Lower bounds from spin-reflection positivity for a C₁₂H₁₂ non-Kekulé diradical with one hexagon in the Pariser–Parr–Pople model

The molecule is C₁₂H₁₂, with the SMILES [CH2]c1cc([CH2])c(C=C)c(C=C)c1. Its 12 carbons, numbered in that order, have one π orbital each, and the 12 bonds are 1–2–3–4–5, 6–7–8, 9–10–11, 2–12, 4–6, 6–9 and 9–12. The Hamiltonian is H = −t Σ hᵢⱼ + U Σ nᵢ↑nᵢ↓ + Σ Vᵢⱼ(nᵢ − 1)(nⱼ − 1), where hᵢⱼ = Σσ (c†ᵢσ cⱼσ + h.c.) hops along a bond. Here t = 2.4 eV and U = 8 eV. The geometry is idealized as flat, with bonds of 1.4 Å, regular rings, radial bonds from the rings and 120° angles in the chains; 9–6–7–8 and 6–9–10–11 are trans. The last sum has each pair of atoms once. At r Å apart, Vᵢⱼ is the screened form U/(2√(1 + 0.6117r²)) rounded to 0.01 eV, which at the shortest distances gives 2.70 eV at 1.40 Å, 1.87 eV at 2.42 Å and 1.66 eV at 2.80 Å.

E(M) is the lowest energy of this finite lattice model with 12 π electrons and Sᶻ = M, that is, with total spin at least M. We certify these energies and the spin gap.

Bounds are rounded outwards (lower ones down, upper ones up), unless marked ≈. Differences and percentages come from the printed numbers, and errors marked < are rounded up.

Atoms 1, 3, 5, 6, 8, 10 and 12 form one sublattice, against five in the other, and we start from half the difference, M = 1. Exchange particles and holes for the down spins, with a sign on one sublattice. A state becomes a 792×792 matrix W, indexed by the occupations a of seven up electrons and b of seven down holes. H acts as L(W) = TW + WT + D∘W, where T is the spinless hopping, ∘ multiplies entries, and D(a, b) = ½Σᵢⱼ Vᵢⱼ(aᵢ − bᵢ)(aⱼ − bⱼ) with Vᵢᵢ = 8 eV. Moving one electron from atom 1 to 2 costs D = 8 − 2.7 = 5.3 eV. The matrix V has no eigenvalue below 4.57 eV, so the cross term −a·Vb is minus a Gram matrix.

Replacing a Hermitian W by |W| can't raise that term and changes no other, so some lowest state has W₀ ⪰ 0 (Lieb). If W ≻ 0 and L(W) ⪰ eW, then E(1) tr(W₀W) = tr(W₀L(W)) ≥ e tr(W₀W). This matrix form of Barta's bound needs only 792×792 factorizations for 627,264 amplitudes. The Hückel levels are ±5.624, ±3.883, ±3.674, ±2.591, ±1.483 and 0 (twice) eV. W = 1 has L(W) = 2T, so the lowest seven give e ≈ 2×(−17.255) = −34.510 eV. The best determinant found gives −20.14963 eV and a converged Lanczos vector −22.02527 eV. Errors below are measured from the latter, as shares of the correlation energy between the two, 1.87564 eV.

The matrix exp(−βT) is a projected spin-density-wave state, and multiplying its entries by exp(−gD), a Jastrow factor, keeps it positive (β and g are in 1/eV). With tr W² = 1 and δ = 10⁻⁷ added to the diagonal, the largest e and the Rayleigh quotient bracket E(1) (a dash is below −100):

β | g = 0 | g = 0.02 | g = 0.05 | g = 0.07 | g = 0.1
0.2 | [−24.7, −17.6] | [−25.1, −17.0] | [−25.9, −15.7] | [−26.4, −14.8] | [−27.2, −13.4]
0.4 | [–, −20.1] | [−60, −20.4] | [−23.5, −20.3] | [−23.6, −20.0] | [−24.4, −19.0]
0.5 | [–, −20.1] | [−89, −20.6] | [−28.2, −20.9] | [−23.2, −20.8] | [−23.8, −20.2]
1 | [–, −19.4] | [–, −20.4] | [−55, −21.36] | [−39, −21.64] | [−35, −21.55]
2 | [–, −19.1] | [–, −20.1] | [−97, −21.21] | [−77, −21.56] | [−68, −21.60]
5 | [–, −19.0] | [–, −20.0] | [–, −21.15] | [–, −21.52] | [–, −21.57]

The best lower bound here, at β = 0.5 and g = 0.07, errs by 63%, and the best upper bound, at β = 1 and g = 0.07, by 21%. The latter state's own lower bound is worse than that of W = 1. Lanczos vectors grown from W = 1 needn't be positive, so δ is tuned for their lower bounds.

steps | least eigenvalue of W | δ | E(1) ≥ | error | E(1) ≤ | error
4 | −0.03 | 0.1 | −27.67 | 301% | −17.531 | 240%
8 | −0.01 | 0.1 | −24.22 | 117% | −21.195 | 44%
12 | −0.02 | 0.3 | −28.50 | 345% | −21.891 | 7.2%
16 | −0.001 | 0.03 | −27.62 | 298% | −22.014 | 0.60%
24 | −10⁻⁴ | 3×10⁻⁴ | −23.74 | 91% | −22.02519 | 0.0043%
32 | −7×10⁻⁶ | 3×10⁻⁵ | −22.15 | 6.6% | −22.02527 | <0.0006%

After 97 Lanczos steps, W's eigenvalues begin 0.883, 0.226, 0.209, 0.150 and 0.141. With δ = 10⁻⁹ it proves −22.02528 ≤ E(1) ≤ −22.02527 eV, in 5.8 s. Other sectors go the same way.

M | size of W | free electrons | E(M) ≥ | E(M) ≤ | E(M) − E(M − 1)
0 | 924 | −34.510 | −22.0253 | −22.0252 | –
1 | 792 | −34.510 | −22.0253 | −22.0252 | [−0.0001, 0.0001]
2 | 495 | −31.544 | −20.1131 | −20.1130 | [1.9121, 1.9123]
3 | 220 | −26.362 | −16.7787 | −16.7786 | [3.3343, 3.3345]
4 | 66 | −19.014 | −12.1699 | −12.1698 | [4.6087, 4.6089]
5 | 12 | −11.248 | −6.9583 | −6.9582 | [5.2115, 5.2117]
6 | 1 | 0.000 | 0.0000 | 0.0000 | [6.9582, 6.9583]

So E(1) belongs to a triplet, no state lies more than 0.0001 eV below it, and the lowest state of higher spin is 1.9121 to 1.9123 eV above it, against 2.966 eV for free electrons.